A band-filling lower bound for the infinite-U Hubbard model on the rectangular lattice at n = 3/5

Spin-½ electrons move on an infinite two-dimensional lattice, and the operators c are projected so that no site is doubly occupied. The bond vectors, in the lattice basis, are of two types:
  α (chains): (1,0), with t = 1
  β (between chains): (0,1), with t = 0.5
Each site has four bonds.

  H = −Σ_bonds t T_ij,

with T_ij = Σ_σ (c†_iσ c_jσ + h.c.) and n_i = n_i↑ + n_i↓. There are n = 3/5 electrons per site, and e is the ground-state energy per site. How well does Pauli's principle for the projected operators bound e?

Bounds are rounded outwards (lower ones down, upper ones up), and a tiny safety margin can shift even round values. Gaps and percentages come from the printed numbers.

All sites are equivalent, so a ground state averaged over lattice symmetries and spin rotations has ⟨n_iσ⟩ = 3/10. The projected operators obey {c_iσ, c†_jσ} = δ_ij (1 − n_i,−σ), so a level ε of the hopping matrix holds at most 7/10 of an electron of each spin. For any μ,
  e ≥ 0.6μ + 2 avg f(ε), with f = min(0, τ) and τ = (7/10)(ε − μ),
where avg is the mean over the levels.

The band is ε = −2 cos k₁ − cos k₂. Let w sum the products of t over the walks of j steps from the origin to each site. By j:
    1: 1 on (−1,0), (1,0); 0.5 on (0,−1), (0,1). Σw² = 2.5.
    2: 2.5 on (0,0); 1 on (−2,0), (−1,−1), (−1,1), (1,−1), (1,1), (2,0); 0.25 on (0,−2), (0,2). Σw² = 12.375.
    3: 4.5 on (−1,0), (1,0); 3.375 on (0,−1), (0,1); 1.5 on (−2,−1), (−2,1), (2,−1), (2,1); 1 on (−3,0), (3,0); 0.75 on (−1,−2), (−1,2), (1,−2), (1,2); 0.125 on (0,−3), (0,3). Σw² = 76.5625.
    4: 12.375 on (0,0); 7.5 on 4 sites; 7 on (−2,0), (2,0); 3.25 on (0,−2), (0,2); 2 on 4 sites; 1.5 on 4 sites; 1 on (−4,0), (4,0); 0.5 on 4 sites; 0.0625 on (0,−4), (0,4). Σw² = 67235/128.
    5: 26.875 on (−1,0), (1,0); 22.8125 on (0,−1), (0,1); 13.75 on 4 sites; 10 on (−3,0), (3,0); 8.75 on 4 sites; 2.65625 on (0,−3), (0,3); 2.5 on 8 sites; 1.25 on 4 sites; 1 on (−5,0), (5,0); 0.3125 on 4 sites; 0.03125 on (0,−5), (0,5). Σw² ≈ 3820.6.
The moment M_j = avg ε^j is (−1)^j w at the start, and M_2j = Σw². So M_2 = 2.5, M_4 = 12.375, M_6 = 76.5625 and M_8 = 67235/128, and odd ones vanish. Numbers marked ≈ are rounded from exact fractions, which the later steps use.

A site's |t| add up to 3, so x = ε/3 lies in [−1, 1], and any polynomial p(x) ≤ f there gives a bound. It suffices that p ≤ 0 and p ≤ τ, which exact root isolation confirms. The mean of x^j is M_j/3^j, shown rounded where it is long.
  μ = −0.2: τ = 0.7ε + 0.14, p = −0.988x² + 0.918x − 0.214, and −0.12 + 2(−0.214 − 0.988 × 5/18) gives e ≥ −1.0969.
  μ = −0.2: τ = 0.7ε + 0.14, p = 0.613x⁴ + 0.116x³ − 1.454x² + 0.864x − 0.14, and −0.12 + 2(−0.14 − 1.454 × 5/18 + 0.613 × 11/72) gives e ≥ −1.0205.
  μ = −0.3: τ = 0.7ε + 0.21, p = −1.017x⁶ − 0.475x⁵ + 1.972x⁴ + 0.698x³ − 1.893x² + 0.67x − 0.069, and −0.18 + 2(−0.069 − 1.893 × 5/18 + 1.972 × 11/72 − 1.017 × 0.10502) gives e ≥ −0.9808.
For the last, with each entry rounded from its exact value:
ε | τ | f | p
−3 | −1.890 | −1.890 | −1.900
−2.25 | −1.365 | −1.365 | −1.375
−1.5 | −0.840 | −0.840 | −0.842
−0.75 | −0.315 | −0.315 | −0.358
0 | 0.210 | 0 | −0.069
0.75 | 0.735 | 0 | −0.002
1.5 | 1.260 | 0 | −0.027
2.25 | 1.785 | 0 | −0.007
3 | 2.310 | 0 | −0.114

Upper bounds come from trial states. Uncorrelated sites, filled at random, have energy 0. A Fermi sea with one fixed spin direction on each site (a net spin of 0.30 per site) gives e ≤ −0.6481. Separate strips holding 7/8 of the bonds, in matrix-product states of bond dimension 120, give e ≤ −0.6432. A gap is the distance from a lower bound to −0.6481, relative to the energy 0.6481 gained over the uncorrelated sites.

Higher degrees use longer walks:
highest degree allowed | μ | lower bound | gap | seconds
2 | −0.2 | −1.0969 | 69% | 0.2
4 | −0.2 | −1.0205 | 57% | 0.1
6 | −0.3 | −0.9808 | 51% | 0.2
8 | −0.31 | −0.9636 | 49% | 0.2
12 | −0.45 | −0.9446 | 46% | 0.2
16 | −0.43 | −0.9374 | 45% | 0.3
24 | −0.41 | −0.9323 | 44% | 0.5

Without the projection, the degree-24 bound on the free band is −1.1414, a gap of 76%. The table's last row closes 42% of that.

Anderson's bound instead spreads one cell of H − μN over equivalent terms of an operator h on the sites 00 01 10 11 20 21, numbered from 1, and takes its lowest level over all particle numbers. Sites are named by position, so 10 is the site at (1,0). The best weights, at μ = 0.68, round to
  h = −(T_13 + T_24 + T_35 + T_46)/4 − 0.22(T_12 + T_56)/2 − 0.28 T_34 − 0.22(n_1 + n_2 + n_5 + n_6)/4 − 0.46(n_3 + n_4)/2.
With 0, 1, 2, … electrons the lowest levels are about 0.00, −0.73, −1.14, −1.236, −1.239, −1.09, −0.68. The proved minimum gives e ≥ −1.2389 + 0.68 × 0.6 = −0.8309. A separate certificate, not shown, has less rounded coefficients, and its own minimum over all particle numbers gives −0.8298.
Below, n varies, and new upper bounds are from mean-field states.
n | no projection | degree 24 | cluster | upper bound
1/8 | −0.3431 | −0.3410 | −0.3751 | −0.3103
1/4 | −0.6240 | −0.6072 | −0.6689 | −0.5104
1/2 | −1.0277 | −0.9046 | −0.8730 | −0.6770
3/5 | −1.1414 | −0.9323 | −0.8298 | −0.6481
3/4 | −1.2719 | −0.8151 | −0.6428 | −0.5104
7/8 | −1.3386 | −0.5365 | −0.3751 | −0.3103
The cluster beats the degree-24 bound at n = 1/2, 3/5, 3/4 and 7/8.

Result: −0.8298 ≤ e ≤ −0.6481, a gap of 28%. The lower bound comes from the separate certificate for the cluster.